When does the well e^(−r) + r²e^(−2r) first bind in the s wave? Pointwise and averaged bounds

Take H = −∇² − g v(r) (ħ = 1, mass ½) in the continuum in three dimensions, with v(r) = e^(−r) + r²e^(−2r). Bound states with ℓ = 0 appear at g = g₁, g₂, …. Write the radial function at zero energy as f/r, and bound g₁ by iterating from f₀ = 1 − e^(−r). Compare the start 1 − e^(−3r), and the case of v multiplied by e^(−r).

Bounds are rounded outwards (lower ones down, upper ones up), and Temple's parameter ρ is rounded down. Errors and gaps come from the printed numbers.

Let h = Gf be the bounded solution of −h″ = v f with h(0) = 0. G has a positive kernel and eigenvalues 1/gⱼ, so g₁ lies between the extremes of f/Gf for any positive f (Collatz–Wielandt). Put fₙ₊₁ = Gfₙ.

v f₀ = e^(−r) − (1 − r²)e^(−2r) − r²e^(−3r)
f₁ = 227/216 − e^(−r) − (1/8 + r/2 + r²/4)e^(−2r) + (2/27 + 4r/27 + r²/9)e^(−3r)
f₀/f₁ has an interior minimum just above 0.951 at r ≈ 6.0, and has its maximum, from the slopes, 1/(73/108) = 108/73 ≈ 1.4795 at r = 0.
v f₁ = 227e^(−r)/216 − (1 − 227r²/216)e^(−2r) − (1/8 + r/2 + 5r²/4)e^(−3r) + (2/27 + 4r/27 − r²/72 − r³/2 − r⁴/4)e^(−4r) + (2r²/27 + 4r³/27 + r⁴/9)e^(−5r)
f₂ = 60140023/57600000 − 227e^(−r)/216 − (83/576 + 227r/432 + 227r²/864)e^(−2r) + (31/216 + 13r/54 + 5r²/36)e^(−3r) + (559/55296 + 347r/6912 + 191r²/2304 + r³/16 + r⁴/64)e^(−4r) − (76/28125 + 848r/84375 + 278r²/16875 + 44r³/3375 + r⁴/225)e^(−5r)
f₁/f₂ has its minimum (227/216)/(60140023/57600000) ≈ 1.0065 at r = ∞, and has its maximum, from the slopes, (73/108)/(3057931/4800000) = 29200000/27521379 ≈ 1.0610 at r = 0. Then f₃ is found in the same way, but not written out.

G is symmetric, so aᵢ₊ⱼ = ∫₀^∞ v fᵢ fⱼ dr depends only on i + j, and each aₖ/aₖ₊₁ is a Rayleigh quotient above g₁.
a₀ = 1 − 1 + 1/4 + 1/3 − 4/27 + 1/32 = 403/864 ≈ 0.4664352
a₁ ≈ 0.4531423, a₀/a₁ ≈ 1.029335
a₂ ≈ 0.4427024, a₁/a₂ ≈ 1.023582
a₃ ≈ 0.4328873, a₂/a₃ ≈ 1.022674
a₄ ≈ 0.4233526, a₃/a₄ ≈ 1.022522

Temple's inequality needs a number ρ ≤ g₂. Here Tr G = ∫ r v dr = 11/8 = 1.375, so g₁ ≤ a₁/a₂ ≤ 1.024 gives g₂ ≥ 1/(11/8 − 1/1.024) ≥ 2.5. With ρ = 2.5, g₁ ≥ (ρaₖ₊₁ − aₖ)/(ρaₖ₊₂ − aₖ₊₁) if the numerator is positive, and k = 0 gives about 0.666420/0.653614. The row for fₙ gives the extremes of fₙ₋₁/fₙ, and then Temple's lower and Rayleigh's upper bound from the unrounded moments up to a₂ₙ, each pair with its relative gap.

iterate | least ratio | greatest | gap/g₁ | Temple | Rayleigh | gap/g₁
f₁ | 0.951 | 1.48 | 52% | 1.0195 | 1.0236 | 0.40%
f₂ | 1.006 | 1.061 | 5.4% | 1.022416 | 1.022522 | 0.010%
f₃ | 1.0194 | 1.0280 | 0.84% | 1.0224885 | 1.02249162 | 0.00031%

A validated node count gives 1.022490679 < g₁ < 1.022490680, and g₂ ≈ 5.907. Measured from the middle of that interval, the last step divided the least ratio's error by 5.3 and Rayleigh's by 33. Knowing g₂ ≥ 5.9 would raise Temple's bound at f₂ to 1.02249015, and cut its error from 0.0073% to 0.000052%.

Starting instead from f₀ = 1 − e^(−3r):
v f₀ = e^(−r) + r²e^(−2r) − e^(−4r) − r²e^(−5r)
f₁ = 13029/10000 − e^(−r) − (3/8 + r/2 + r²/4)e^(−2r) + e^(−4r)/16 + (6/625 + 4r/125 + r²/25)e^(−5r)
f₀/f₁ has its minimum 1/(13029/10000) = 10000/13029 ≈ 0.76752 at r = ∞, and has its maximum, from the slopes, 3/(123/125) = 125/41 ≈ 3.0488 at r = 0. Then f₂ is found in the same way, but not written out.
a₀ = 1 + 1/4 − 1/2 − 4/125 + 1/7 + 1/256 = 193707/224000 ≈ 0.8647634
a₁ ≈ 0.7778922, a₀/a₁ ≈ 1.111675
a₂ ≈ 0.7508055, a₁/a₂ ≈ 1.036077
So a₁/a₂ gives g₁ ≤ 1.037, an error of 1.4% instead of 0.11%, and f₁/f₂ lies between 0.967 and 1.17, a gap of 20% instead of 5.4%.

For v multiplied by e^(−r), from f₀ = 1 − e^(−r):
v f₀ = e^(−2r) − (1 − r²)e^(−3r) − r²e^(−4r)
f₁ = 655/3456 − e^(−2r)/4 + (1/27 − 4r/27 − r²/9)e^(−3r) + (3/128 + r/16 + r²/16)e^(−4r)
f₀/f₁ has an interior minimum just above 4.22 at r ≈ 0.66, and has its maximum 1/(655/3456) = 3456/655 ≈ 5.2763 at r = ∞. Then f₂ is found in the same way, but not written out.
a₀ = 1/2 − 2/3 + 2/27 + 1/4 − 1/16 + 2/125 = 5989/54000 ≈ 0.1109074
a₁ ≈ 0.025206714, a₀/a₁ ≈ 4.399915
a₂ ≈ 0.0057398748, a₁/a₂ ≈ 4.391509
a₃ ≈ 0.0013073304, a₂/a₃ ≈ 4.390531
a₄ ≈ 0.00029777097, a₃/a₄ ≈ 4.390389
Tr G = 35/108 ≈ 0.32407 and g₁ ≤ a₁/a₂ ≤ 4.392 allow ρ = 10.3. Temple's quotient at f₂ is about 0.0077256286/0.0017597106, so the moments give 4.390283 ≤ g₁ ≤ 4.390390, while f₁/f₂ lies between 4.362 and 4.450. These gaps are 0.0024% and 2.0% of the node count's g₁ ≈ 4.39036.